Degenerate orbitals and ferromagnetism on a graph of eight sites and 14 bonds

N electrons have the one-particle Hamiltonian T for each spin, and a repulsion U > 0 on every site. Find the lowest eigenvalue E₀ and all ground states for
  (a) T = (−4c₁†c₂ + 4c₁†c₃ − 2c₁†c₄ + c₁†c₅ + 2c₁†c₆ − 2c₂†c₃ + c₂†c₄ + 2c₃†c₄ + 2c₃†c₇ + 2c₃†c₈ + c₄†c₇ + c₄†c₈ + 2c₅†c₆ + c₇†c₈ + h.c.) + 8c₁†c₁ + c₂†c₂ + 7c₃†c₃ + c₄†c₄ + 3c₆†c₆; N = 4
  (b) T = (3c₁†c₂ + c₁†c₃ + c₁†c₄ + 2c₁†c₅ + c₁†c₆ + 2c₂†c₃ + c₂†c₄ + 2c₃†c₄ + 4c₃†c₇ + 2c₃†c₈ + 2c₄†c₇ + c₄†c₈ + 2c₅†c₆ + 2c₇†c₈ + h.c.) − 2c₁†c₁ − 3c₄†c₄ − c₅†c₅ − 4c₆†c₆ − c₇†c₇ − 4c₈†c₈; N = 4
  (c) T = (2c₁†c₂ + c₁†c₃ + c₁†c₄ + c₁†c₅ + c₁†c₆ + c₂†c₃ + c₂†c₄ + c₃†c₄ + c₃†c₇ + c₃†c₈ + c₄†c₇ + c₄†c₈ + c₅†c₆ + c₇†c₈ + h.c.) + 2c₁†c₁ + c₂†c₂ + c₃†c₃ + c₄†c₄; N = 4
  (d) T = (3c₁†c₂ + c₁†c₃ + c₁†c₄ + 2c₁†c₅ + 2c₁†c₆ + c₂†c₃ + 2c₂†c₄ + 2c₃†c₄ + c₃†c₇ + c₃†c₈ + 2c₄†c₇ + 2c₄†c₈ + c₅†c₆ + c₇†c₈ + h.c.) + 5c₁†c₁ + 4c₂†c₂ + c₃†c₃ + 4c₄†c₄; N = 4

(a) With b = 2c₁ − c₂ + 2c₃, 2c₁ − c₂ − c₄, c₁ + c₅ + 2c₆, 2c₃ + c₄ + c₇ + c₈, Σ b†b has T's hoppings and the diagonal (9, 2, 8, 2, 1, 4, 1, 1). So T = Σ b†b − Σ c†c, and as the squares and the repulsion are nonnegative, E₀ ≥ −N = −4. Equality requires that no site is doubly occupied, and that all electrons are in orbitals that every b annihilates. These are spanned by
  φ₁ = (0, −2, −1, 2, 0, 0, 0, 0)
  φ₂ = (−1, −2, 0, 0, 1, 0, 0, 0)
  φ₃ = (−2, −4, 0, 0, 0, 1, 0, 0)
  φ₄ = (0, 0, 0, 0, 0, 0, −1, 1)
Filling each with spin up reaches the bound. Sites 4, 5, 6 and 8 belong to one orbital each, so in a ground state each orbital has just one electron. Where two orbitals overlap, avoiding double occupancy then makes their spins symmetric (Mielke and Tasaki). Some of the overlaps link φ₁ and φ₂ at site 2; φ₁ and φ₃ at site 2, but nothing links different groups. That leaves free spins 3/2 and 1/2, or 8 ground states, at E₀ = −4.

(b) With b = c₁ + 2c₂ + c₃, c₁ + c₂ + c₄, c₁ + 2c₅ + c₆, 2c₃ + c₄ + 2c₇ + c₈, Σ b†b has T's hoppings and the diagonal (3, 5, 5, 2, 4, 1, 4, 1). So T = Σ b†b − 5Σ c†c, and E₀ ≥ −5N = −20. The null orbitals are
  φ₁ = (−10, 6, −2, 4, 5, 0, 0, 0)
  φ₂ = (−5, 3, −1, 2, 0, 5, 0, 0)
  φ₃ = (0, 2, −4, −2, 0, 0, 5, 0)
  φ₄ = (0, 1, −2, −1, 0, 0, 0, 5)
Sites 5, 6, 7 and 8 belong to one orbital each. Some of the overlaps link φ₁ and φ₂ at site 1; φ₁ and φ₃ at site 2; φ₁ and φ₄ at site 2, so the ground states are one multiplet of spin 2, at E₀ = −20.

(c) With b = c₁ + c₂ + c₃, c₁ + c₂ + c₄, c₁ + c₅ + c₆, c₃ + c₄ + c₇ + c₈, Σ b†b has T's hoppings and the diagonal (3, 2, 2, 2, 1, 1, 1, 1). So T = Σ b†b − Σ c†c, and E₀ ≥ −N = −4. The null orbitals are
  φ₁ = (−1, 1, 0, 0, 1, 0, 0, 0)
  φ₂ = (−1, 1, 0, 0, 0, 1, 0, 0)
  φ₃ = (0, 1, −1, −1, 0, 0, 2, 0)
  φ₄ = (0, 1, −1, −1, 0, 0, 0, 2)
Sites 5, 6, 7 and 8 belong to one orbital each. Some of the overlaps link φ₁ and φ₂ at site 1; φ₁ and φ₃ at site 2; φ₁ and φ₄ at site 2, so the ground states are one multiplet of spin 2, at E₀ = −4.

(d) With b = c₁ + c₂ + c₃, c₁ + 2c₂ + c₄, 2c₁ + c₅ + c₆, c₃ + 2c₄ + c₇ + c₈, Σ b†b has T's hoppings and the diagonal (6, 5, 2, 5, 1, 1, 1, 1). So T = Σ b†b − Σ c†c, and E₀ ≥ −N = −4. The null orbitals are
  φ₁ = (−5, 3, 2, −1, 10, 0, 0, 0)
  φ₂ = (−5, 3, 2, −1, 0, 10, 0, 0)
  φ₃ = (0, 1, −1, −2, 0, 0, 5, 0)
  φ₄ = (0, 1, −1, −2, 0, 0, 0, 5)
Sites 5, 6, 7 and 8 belong to one orbital each. Some of the overlaps link φ₁ and φ₂ at site 1; φ₁ and φ₃ at site 2; φ₁ and φ₄ at site 2, so the ground states are one multiplet of spin 2, at E₀ = −4.